Six strictly correlated electrons in a row of four model atoms

On a continuous line, the density ρ is a sum of normalized peaks, with weights 1 for exp(−|x|), 2 for exp(−2|x − 3|), 2 for exp(−1.5|x − 6|) and 1 for exp(−3|x − 8|). Pairs at distance d repel with w = 1/d. V is the least mean repulsion of any plan, a joint distribution of the six positions with density ρ.

Bounds on the repulsion are rounded outwards (lower ones down, upper ones up). Gaps come from the printed numbers.

Let N(x) be the mean number to the left of x. For falling, convex w, Seidl's plan is optimal (Colombo, De Pascale and Di Marino): draw t uniformly from (0, 1), and put the electrons where N(x) = t, t + 1, t + 2, t + 3, t + 4 and t + 5. It keeps the count in every interval as steady as whole numbers allow. Here the electrons' territories meet at x = 1.76, 3.01, 4.31, 6.00 and 7.49.

To bound its energy, cut t into K equal slices. Since w is convex, a pair's mean repulsion in a slice is at least w at its mean distance (Jensen), and at most the chord of w there, drawn across all distances that the positions' ranges allow (w at the least, if they are unbounded). For K = 5, with the chords from unrounded positions:
t | ranges of the positions | mean positions | repulsion ≥ | ≤
0 to 0.2 | −∞ to −0.92, 1.76 to 2.30, 3.01 to 3.12, 4.31 to 5.00, 6.00 to 6.15, 7.49 to 7.79 | −1.92, 2.07, 3.06, 4.67, 6.07, 7.66 | 5.50 | 6.02
0.2 to 0.4 | −0.92 to −0.23, 2.30 to 2.58, 3.12 to 3.26, 5.00 to 5.41, 6.15 to 6.34, 7.79 to 7.97 | −0.53, 2.45, 3.18, 5.22, 6.24, 7.89 | 6.21 | 6.47
0.4 to 0.6 | −0.23 to 0.21, 2.58 to 2.76, 3.26 to 3.45, 5.41 to 5.67, 6.34 to 6.60, 7.97 to 8.11 | −0.01, 2.68, 3.35, 5.54, 6.46, 8.04 | 6.53 | 6.79
0.6 to 0.8 | 0.21 to 0.85, 2.76 to 2.90, 3.45 to 3.75, 5.67 to 5.85, 6.60 to 7.00, 8.11 to 8.36 | 0.503, 2.835, 3.588, 5.765, 6.785, 8.220 | 6.41 | 6.69
0.8 to 1 | 0.85 to 1.76, 2.90 to 3.01, 3.75 to 4.31, 5.85 to 6.00, 7.00 to 7.49, 8.36 to ∞ | 1.31, 2.95, 4.00, 5.93, 7.25, 8.74 | 6.01 | 6.91

Averaging over the slices, with the last upper bound standing for V in gap/V:
K | V ≥ | V ≤ | gap/V | time
1 | 6.01 | no bound | – | 0.02 s
2 | 6.04 | 8.80 | 45% | 0.04 s
5 | 6.132 | 6.576 | 7.2% | 0.05 s
20 | 6.159 | 6.198 | 0.63% | 0.2 s
100 | 6.1624 | 6.1658 | 0.055% | 1 s
500 | 6.16275 | 6.16316 | 0.0067% | 5 s

The dual certificate is the Kantorovich potential u, whose slope at x is the leftward force from the other electrons when one is at x. With u(−∞) = 0, uncertified and from unrounded positions:
x | ρ | N(x) | the others | u′ | u
−3 | 0.025 | 0.025 | 1.9, 3.0, 4.4, 6.0, 7.5 | 0.11 | 0.72
−2 | 0.068 | 0.068 | 2.0, 3.0, 4.6, 6.0, 7.6 | 0.15 | 0.85
−1 | 0.18 | 0.184 | 2.3, 3.1, 5.0, 6.1, 7.8 | 0.21 | 1.03
0 | 0.51 | 0.503 | 2.7, 3.3, 5.6, 6.5, 8.0 | 0.30 | 1.28
1 | 0.22 | 0.835 | 2.9, 3.8, 5.9, 7.1, 8.4 | 0.48 | 1.66
2 | 0.34 | 1.070 | −2.0, 3.0, 4.6, 6.0, 7.6 | 1.10 | 2.39
3 | 2.0 | 1.986 | 1.7, 4.3, 6.0, 7.5, 9.4 | 0.22 | 4.10
4 | 0.35 | 2.905 | 1.3, 3.0, 5.9, 7.3, 8.6 | −0.66 | 2.77
5 | 0.37 | 3.202 | −0.9, 2.3, 3.1, 6.2, 7.8 | 0.43 | 2.67
6 | 1.5 | 3.998 | 1.8, 3.0, 4.3, 7.5, 10.2 | −0.003 | 3.40
7 | 0.41 | 4.801 | 0.9, 2.9, 3.8, 5.9, 8.4 | −0.40 | 2.68
8 | 1.6 | 5.450 | −0.1, 2.6, 3.3, 5.5, 6.4 | −0.64 | 2.23
9 | 0.091 | 5.964 | 1.6, 3.0, 4.2, 6.0, 7.4 | −0.59 | 1.50

Moving the peaks, with their shapes fixed (K = 200):
centres | V ≥ | V ≤
0, 1.5, 3, 4 | 10.5191 | 10.5209
0, 2.25, 4.5, 6 | 7.6968 | 7.6984
0, 4.5, 9, 12 | 4.64804 | 4.64896
0, 6, 12, 16 | 3.93181 | 3.93260